Three quarks of masses 1, 5 and 15 with linear forces alone

In the 3D continuum (ħ = 1), with no exchange symmetry imposed, H = p₁²/2 + p₂²/10 + p₃²/30 + Σ rᵢⱼ. Bound the lowest energy E at zero total momentum.

Final and intermediate bounds are rounded outwards (lower ones down, upper ones up), with their coefficients rounded in the safe direction. Gaps come from the printed numbers.

1. Sharing the kinetic energy. Each of these momenta is conjugate to its pair's separation, and is squared using p₁ + p₂ + p₃ = 0:
k₁₂ = 3p₁/4 − p₂/4, k₁₂² = 3p₁²/4 + p₂²/4 − 3p₃²/16
k₁₃ = 0.8p₁ − p₃/5, k₁₃² = 0.8p₁² − 0.16p₂² + p₃²/5
k₂₃ = 2p₂/3 − p₃/3, k₂₃² = −2p₁²/9 + 2p₂²/3 + p₃²/3
The kinetic energy is at least 26k₁₂²/75 + 55k₁₃²/168 + 69k₂₃²/700, term by term:
p₁²: (3/4)(26/75) + 0.8·(55/168) − (2/9)(69/700) = 1/2
p₂²: (1/4)(26/75) − 0.16·(55/168) + (2/3)(69/700) = 0.1
p₃²: −(3/16)(26/75) + 0.2·(55/168) + (1/3)(69/700) = 1/30

2. The pairs. H is at least the sum of three pair Hamiltonians, each its ak² plus its potential. If φu > 0 and Q = r(h − ε)(φu)/φ ≥ 0, then h ≥ ε, by Barta's inequality. The polynomial u is the series solution of Q = 0, cut off and rounded down.
As 26/75 ≥ 1/2.89, pair 12 is at least h/2.89, with h = −∇² + 2.89r.
ε = 4.61, φ = exp(−2.8r): Q = −ru″ − (2 − 5.6r)u′ + (5.6 − 12.45r + 2.89r²)u.
Then u = 1 + 2.8r + 3.15r² + 1.74r³ gives Q ≥ 0.01r + 0.07r² + 7.850r³ − 12.56r⁴ + 5.028r⁵ ≥ 0, as 12.56² ≤ 4·7.850·5.028.
As 55/168 ≥ 1/3.06, pair 13 is at least h/3.06, with h = −∇² + 3.06r.
ε = 4.79, φ = exp(−2.8r): Q = −ru″ − (2 − 5.6r)u′ + (5.6 − 12.63r + 3.06r²)u.
Then u = 1 + 2.8r + 3.12r² + 1.67r³ gives Q ≥ 0.01r + 0.072r² + 6.570r³ − 11.55r⁴ + 5.110r⁵ ≥ 0, as 11.55² ≤ 4·6.570·5.110.
As 69/700 ≥ 1/10.2, pair 23 is at least h/10.2, with h = −∇² + 10.2r.
ε = 10.69, φ = exp(−4.1r): Q = −ru″ − (2 − 8.2r)u′ + (8.2 − 27.5r + 10.2r²)u.
Then u = 1 + 4.1r + 6.62r² + 5.02r³ gives Q ≥ 0.02r + 0.062r² + 24.42r³ − 70.53r⁴ + 51.20r⁵ ≥ 0, as 70.53² ≤ 4·24.42·51.20.
So E ≥ 4.61/2.89 + 4.79/3.06 + 10.69/10.2 ≥ 4.208.

3. A Gaussian. Take ψ = exp(−(2r₁₂² + 3r₁₃² + 8r₂₃²)/2), and read its coefficients as conductances, with Laplacian
L = [5, −2, −3; −2, 10, −8; −3, −8, 11].
With node 3 grounded, its inverse is [10, 2; 2, 5]/46.
The resistances Rᵢⱼ are 11 (12), 10 (13) and 5 (23), over 46. Each component of rᵢⱼ has the variance Rᵢⱼ/2, so ⟨r⟩ = 2√(R/π) and ⟨1/r⟩ = 2/√(πR), while ⟨pᵢ²⟩ = 3Lᵢᵢ/2. The kinetic energy is (3/4)(5 + 10/5 + 11/15) = 5.8, and Σ⟨r⟩ = 2(√11 + √10 + √5)/√(46π) ≤ 1.4500.

4. The upper bound. Stretching that state by t gives ⟨H⟩ ≤ 5.8/t² + 1.45t. At t = 2, E ≤ 4.35.

Result: 4.208 ≤ E ≤ 4.35. The gap is 9.8% of the trial state's kinetic energy, 5.8/2² = 1.45. Exact pair levels, which guided each ε, would give 4.330, and a basis of Gaussians gives 4.338 (both uncertified).

Second case. With no exchange symmetry imposed, H = p₁²/2 + p₂²/10 + p₃²/30 + Σ (rᵢⱼ − 1/(4rᵢⱼ)).

1. Sharing the kinetic energy.
k₁₂ = 0.78p₁ − 0.22p₂, k₁₂² = 0.78p₁² + 0.22p₂² − 0.1716p₃²
k₁₃ = 5p₁/6 − p₃/6, k₁₃² = 5p₁²/6 − 5p₂²/36 + p₃²/6
k₂₃ = 2p₂/3 − p₃/3, k₂₃² = −2p₁²/9 + 2p₂²/3 + p₃²/3
The kinetic energy is at least 0.328k₁₂² + 0.321k₁₃² + 0.108k₂₃², term by term:
p₁²: 0.78·0.328 + (5/6)·0.321 − (2/9)·0.108 ≤ 1/2
p₂²: 0.22·0.328 − (5/36)·0.321 + (2/3)·0.108 ≤ 0.1
p₃²: −0.1716·0.328 + (1/6)·0.321 + (1/3)·0.108 ≤ 1/30

2. The pairs.
As 0.328 ≥ 1/3.05, pair 12 is at least h/3.05, with h = −∇² − 0.7625/r + 3.05r.
ε = 3.83, φ = exp(−3r): Q = −ru″ − (2 − 6r)u′ + (5.2375 − 12.83r + 3.05r²)u.
Then u = 1 + 2.618r + 2.764r² + 1.425r³ gives Q ≥ 0.0015 + 0.005775r + 0.00551r² + 5.6362r³ − 9.8526r⁴ + 4.3462r⁵ ≥ 0, as 9.8526² ≤ 4·5.6362·4.3462.
As 0.321 ≥ 1/3.12, pair 13 is at least h/3.12, with h = −∇² − 0.78/r + 3.12r.
ε = 3.87, φ = exp(−3r): Q = −ru″ − (2 − 6r)u′ + (5.22 − 12.87r + 3.12r²)u.
Then u = 1 + 2.61r + 2.735r² + 1.385r³ gives Q ≥ 0.0042r + 0.006r² + 5.1034r³ − 9.2918r⁴ + 4.3212r⁵ ≥ 0, as 9.2918² ≤ 4·5.1034·4.3212.
As 0.108 ≥ 1/9.26, pair 23 is at least h/9.26, with h = −∇² − 2.315/r + 9.26r.
ε = 5.52, φ = exp(−4.5r): Q = −ru″ − (2 − 9r)u′ + (6.685 − 25.77r + 9.26r²)u.
Then u = 1 + 3.342r + 4.441r² + 2.730r³ gives Q ≥ 0.001 + 0.00327r + 0.002745r² + 8.4624r³ − 29.229r⁴ + 25.279r⁵ ≥ 0, as 29.229² ≤ 4·8.4624·25.279.
So E ≥ 3.83/3.05 + 3.87/3.12 + 5.52/9.26 ≥ 3.092.

3. A Gaussian. Take ψ = exp(−(2r₁₂² + 3r₁₃² + 10r₂₃²)/2), and read its coefficients as conductances, with Laplacian
L = [5, −2, −3; −2, 12, −10; −3, −10, 13].
With node 3 grounded, its inverse is [12, 2; 2, 5]/56.
The resistances Rᵢⱼ are 13 (12), 12 (13) and 5 (23), over 56. The kinetic energy is (3/4)(5 + 12/5 + 13/15) = 6.2, Σ⟨1/r⟩ = 2√(56/π)·(1/√13 + 1/√12 + 1/√5) ≥ 8.5558, and Σ⟨r⟩ = 2(√13 + √12 + √5)/√(56π) ≤ 1.4032.

4. The upper bound. Stretching that state by t gives ⟨H⟩ ≤ 6.2/t² + 1.4032t − 2.1389/t. At t = 1.8, E ≤ 3.252.

Result: 3.092 ≤ E ≤ 3.252. The gap is 8.4% of the trial state's kinetic energy, 6.2/1.8² ≈ 1.91. Exact pair levels would give 3.180, and a basis of Gaussians gives 3.202 (both uncertified).